Rydberg blockade on a 47-site patch of the kagome lattice, at detuning Δ = −1

47 atoms sit on a triangular grid of spacing 1 (dots are empty):
   .   1   .   .   .   2   .
 3   4   5   6   7   8   9  10
  11   .  12   .  13   .  14
15  16  17  18  19  20  21  22
   .  23   .  24   .  25   .
26  27  28  29  30  31  32  33
  34   .  35   .  36   .  37
38  39  40  41  42  43  44  45
   .  46   .   .   .  47   .
A radius of 2.3 blockades 242 pairs. No such pair may be doubly excited. In units of half the Rabi frequency, H = −Σ σˣᵢ − Δk on the allowed configurations, where k counts excited atoms and Δ = −1. Bound the lowest energy E₀.

Bounds, including those on Hψ/ψ, ⟨k⟩ and the cliques' levels, are rounded outwards (lower ones down, upper ones up). Widths come from the printed bounds.

Keeping the blockade only inside the cliques {1,3,4,5,11}, {2,8,9,10,14}, {6,7,12,13,18,19}, {15,16,23,26,27}, {17,24,28}, {20,22}, {21,25,31,32,33}, {29,30,35,36,41,42}, {34,38,39,40,46}, {37,43,44,45,47} enlarges the space, which can only lower the energy. Each clique is then a superatom whose drive grows as √size, with lowest level −(−1 + √(1 + 4×6))/2 = −2, −(−1 + √(1 + 4×5))/2 > −1.792, −(−1 + √(1 + 4×3))/2 > −1.303 and −(−1 + √(1 + 4×2))/2 = −1, so E₀ ≥ −2×2 − 6×1.792 − 1.303 − 1 = −17.055.

Off-diagonal elements are ≤ 0, so E₀ ≥ min Hψ/ψ for any ψ > 0 (Barta). The N(k) configurations with k excitations leave at most F(k) atoms free to be excited. Take ψ = 0.35ᵏ. Then Hψ/ψ (last column) is lowest for an excited set that leaves the most free:
k | N | such a set | F | −k/0.35 + k − 0.35F ≥
0 | 1 | {} | 47 | −16.45
1 | 47 | {1} | 40 | −15.86
2 | 839 | {1,15} | 34 | −15.62
3 | 7294 | {1,15,38} | 29 | −15.73
4 | 32,895 | {1,2,15,38} | 22 | −15.13
5 | 76,039 | {1,7,10,15,38} | 17 | −15.24
6 | 84,314 | {1,7,10,17,26,46} | 12 | −15.35
7 | 38,656 | {1,2,15,18,22,31,45} | 7 | −15.45
8 | 5198 | {1,2,15,18,22,31,34,41} | 2 | −15.56
9 | 88 | {1,2,15,18,22,31,34,41,45} | 0 | −16.72
So this ψ gives E₀ ≥ −16.72. From above, ψ = 0.3ᵏ weights the rows by N×0.09ᵏ, mostly k = 0 (5.0%), k = 1 (21.2%), k = 2 (34.0%), k = 3 (26.6%), k = 4 (10.8%) and k = 5 (2.2%). The unrounded weights give ⟨k⟩ ≥ 2.247, so E₀ ≤ −(−1 + 2/0.3)⟨k⟩ ≤ −12.73.

Now let ψ be any function of k. Barta gives E₀ ≥ −15.51 if every ratio r(k) = ψ(k+1)/ψ(k) has F(k)r(k) ≤ 15.51 + k − k/r(k−1). Rounding each down:
  r(0) = 15.51/47 → 0.33
  r(1) = (15.51 + 1 − 1/0.33)/40 → 0.3369
  r(2) = (15.51 + 2 − 2/0.3369)/34 → 0.3403
  r(3) = (15.51 + 3 − 3/0.3403)/29 → 0.3342
  r(4) = (15.51 + 4 − 4/0.3342)/22 → 0.3427
  r(5) = (15.51 + 5 − 5/0.3427)/17 → 0.3482
  r(6) = (15.51 + 6 − 6/0.3482)/12 → 0.3565
  r(7) = (15.51 + 7 − 7/0.3565)/7 → 0.4106
  r(8) = (15.51 + 8 − 8/0.4106)/2 → 2.0131
and finally 15.51 + 9 − 9/2.0131 ≈ 20 ≥ 0. This is a tridiagonal eigenproblem with squared off-diagonals (k+1)F(k) = 47, 80, 102, 116, 110, 102, 84, 56, 18. Rayleigh's upper bound replaces F(k) by its mean (k+1)N(k+1)/N(k), giving 47, 2²×839/47 ≈ 71.4, 3²×7294/839 ≈ 78.2, 4²×32895/7294 ≈ 72.2, 5²×76039/32895 ≈ 57.8, 6²×84314/76039 ≈ 39.9, 7²×38656/84314 ≈ 22.5, 8²×5198/38656 ≈ 8.61, 9²×88/5198 ≈ 1.37.

Or each excited atom brings its own factor:
atoms | neighbours | factor | true occupation ≈
1, 2, 46, 47 | 1: {3,4,5,6,11,12} | 0.44 | 0.08
3, 10, 38, 45 | 3: {1,4,5,11,15,16} | 0.43 | 0.08
15, 22, 26, 33 | 15: {3,4,11,16,17,23,26,27} | 0.42 | 0.07
4, 9, 39, 44 | 4: {1,3,5,6,11,12,15,16,17} | 0.28 | 0.04
11, 14, 34, 37 | 11: {1,3,4,5,12,15,16,17,23} | 0.32 | 0.05
5, 8, 40, 43 | 5: {1,3,4,6,7,11,12,16,17,18} | 0.29 | 0.04
6, 7, 41, 42 | 6: {1,4,5,7,8,12,13,17,18,19} | 0.36 | 0.05
16, 21, 27, 32 | 16: {3,4,5,11,12,15,17,18,23,26,27,28} | 0.32 | 0.03
12, 13, 35, 36 | 12: {1,4,5,6,7,11,13,16,17,18,19,23,24} | 0.28 | 0.03
23, 25 | 23: {11,12,15,16,17,18,24,26,27,28,29,34,35} | 0.3 | 0.04
17, 20, 28, 31 | 17: {4,5,6,11,12,15,16,18,19,23,24,27,28,29} | 0.29 | 0.03
18, 19, 29, 30 | 18: {5,6,7,12,13,16,17,19,20,23,24,28,29,30} | 0.33 | 0.03
24 | 24: {12,13,17,18,19,20,23,25,28,29,30,31,35,36} | 0.41 | 0.04
Of the 245,371 configurations, none is worse than the first of these three:
  {2,5,15,19,22,28,37,38,42} excited, none free: 9 − 1/0.44 − 2/0.29 − 2/0.42 − 1/0.33 − 1/0.32 − 1/0.43 − 1/0.36 ≥ −16.190
  {1,8,15,18,22,31,35,38,45} excited, none free: 9 − 1/0.44 − 2/0.29 − 2/0.42 − 1/0.33 − 1/0.28 − 2/0.43 ≥ −16.185
  {5,9,15,19,28,33,36,38} excited, none free: 8 − 2/0.29 − 2/0.28 − 2/0.42 − 1/0.33 − 1/0.43 ≥ −16.158
So E₀ ≥ −16.190, against −16.72 with one factor.

Barta's and Rayleigh's bounds, each optimized separately, with parameters counted after symmetry and widths relative to the 12.9147 that driving provably gains:
  ψ(k), from the two tridiagonal eigenvalues (9 parameters): [−15.5043, −12.7536], 21%
  a factor per excited atom (13 parameters, 0.7 s): [−16.0734, −12.8765], 25%
  × a function of k (21 parameters, 2 s): [−14.5734, −12.8847], 13%
  × a factor per free atom (34 parameters, 4 s): [−13.1378, −12.9136], 1.7%
  eigenvector (all 245,371 configurations, 2 s): [−12.9148, −12.9147]

Eigenvectors also give E₀ ≥ −12.3633 at Δ = −1.25 and −13.5036 at −0.75. By concavity in Δ, the ground state's ⟨k⟩ lies between 4(12.9147 − 12.3633) = 2.2056 and 4(13.5036 − 12.9147) = 2.3556.